Sum-rule bounds on the π polarizability of thiophenolate

Thiophenolate, C₆H₅S⁻, is the planar ring C(S)–CH–CH–CH–CH–CH, numbered 1 to 6 in that order, with S7 on C1. The ring atoms lie on a circle in the yz plane, with z pointing from its centre to C1 and numbers increasing from +z towards +y, and outside bonds are radial. Its bonds, and their symmetric copies, are C1–C2 = 1.43, C2–C3 = 1.39, C3–C4 = 1.40, C1–S7 = 1.74 and C–H = 1.09 Å. Ĥ is the Coulomb Hamiltonian of 8 π electrons (50 more are frozen) in 7 orbitals: π₁² π₂² π₃² π₄² of Hartree–Fock (RHF) in cc-pVDZ, and the 3 virtual π combinations closest to the STO-3G space. Its rounded integrals define a finite-basis problem, not the continuum one. Energies are in Eh, with totals counted from E(RHF) = −627.683 Eh. The Fock levels are π₁ −0.343, π₂ −0.203 (28% on C1), π₃ −0.184 (26% each on C3 and C5), π₄ −0.071 (63% on S7), π₅ 0.402 (26% each on C2 and C6), π₆ 0.406 (36% on C1) and π₇ 0.623 (20% on C1). Percentages are uncertified weights of orbitals on atoms and, below, of vectors in excitations i → a of the RHF determinant (only the largest are listed).

ψ is the lowest of 260 ¹A₁ states (in C₂v). An excited state n, at ω above it, has strength s = |⟨n|Z|ψ⟩|², where Z sums the electrons' coordinates. Bound α_zz = 2Σs/ω, and likewise α_yy, in atomic units, from the sums m_k = Σsωᵏ, which are expectation values in ψ, and a sharp floor under ω. Bounds are rounded outwards. Widths are taken from the printed bounds; other table entries, intermediate steps and diagnostics use unrounded values.

Z takes ψ into 259 excited ¹A₁ states, as 61% π₄ → π₆ and 27% π₃ → π₅. The lowest (84% π₄ → π₆) has ω ≥ Δ = 0.283. Both ψ and Δ come from an untimed diagonalization, and are then verified. The sums are m₀ = 7.39450, m₁ = 2.62670, m₂ = 1.00710 and m₃ = 0.428049. Putting every ω at Δ gives Unsöld's α_zz ≤ 2m₀/Δ = 14.789/0.283 ≈ 52.3. The mean is a₁ = m₁/m₀ = 0.35522, so by convexity α_zz ≥ 14.789/0.35522 ≈ 41.6. With the variance b₁² = m₂/m₀ − a₁² ≈ 0.01001, the worst case is a 2×2 matrix with elements a₁, b₁ and a* that has one level at Δ. That needs a* = 0.283 + 0.01001/(0.35522 − 0.283) ≈ 0.4216, so α_zz ≤ 14.789/(0.35522 − 0.01001/0.4216) ≈ 44.7. From m₃ the true element is a₂ ≈ 0.5945, and 14.789/(0.35522 − 0.01001/0.5945) ≈ 43.70 is a lower bound again. In general the sums through m_2k fix k Lanczos steps, and α_zz = 2m₀/(a₁ − b₁²/(a₂ − b₂²/…)). As the derivatives of 1/ω alternate in sign, this is too low when cut off after a_k (Gauss), and too high when closed by the a* that puts a pole at Δ (Radau):
k | a_k | b_k | a* | α_zz ≥ | ≤ | width/middle
1 | 0.3552 | 0.1001 | 0.4216 | 41.6 | 44.7 | 7.2%
2 | 0.5945 | 0.2811 | 0.7401 | 43.70 | 44.19 | 1.1%
3 | 0.9100 | 0.3123 | 0.8569 | 44.080 | 44.146 | 0.15%
4 | 1.144 | 0.3924 | 0.8200 | 44.126 | 44.138 | 0.027%

The 4 steps take 0.4 ms. At k = 2, Gauss puts the rounded strengths 6.533 at 0.319 and 0.861 at 0.631, and Radau 4.304 at 0.283, 3.014 at 0.443 and 0.077 at 0.964. The uncertified spectrum's main lines are 4.06 at 0.283 (84% π₄ → π₆), 0.555 at 0.368 (30% π₄ → π₇) and 1.48 at 0.433 (34% π₂ → π₆). Radau's pole at Δ gives 69% of its bound, and the real level 65% of α_zz. The upper side has 11% of the unrounded slack. The oscillator strengths sum to 2m₁ = 5.25, against 8 active electrons.

Y takes ψ into 230 excited ¹B₂ states, as 40% π₃ → π₆, 33% π₂ → π₅ and 19% π₄ → π₅. The lowest (50% π₄ → π₅) has ω ≥ Δ = 0.237. Here m₀ = 4.332, so α_yy ≤ 8.664/0.237 ≈ 36.6, and then:
k | a_k | b_k | a* | α_yy ≥ | ≤ | width/middle
1 | 0.4283 | 0.07871 | 0.2694 | 20.2 | 21.4 | 5.8%
2 | 0.7352 | 0.3398 | 0.4848 | 20.63 | 20.84 | 1.0%
3 | 0.7044 | 0.3787 | 0.8899 | 20.755 | 20.806 | 0.25%

By each table's last row, the difference α_zz − α_yy lies in [23.320, 23.383], and its sign is settled at k = 1. At a frequency ν < 0.283, 2/ω becomes 1/(ω − ν) + 1/(ω + ν). At k = 4, the ν² coefficient of α_zz lies in [443.5, 445.4], and α_zz(ν) in:
ν | k = 1 | k = 2 | k = 4
0.085 | [44.1, 48.4] | [46.88, 47.73] | [47.611, 47.640]
0.17 | [54.0, 65.4] | [60.1, 63.8] | [63.14, 63.38]
0.25 | [82.4, 170.3] | [109, 159] | [145.8, 155.1]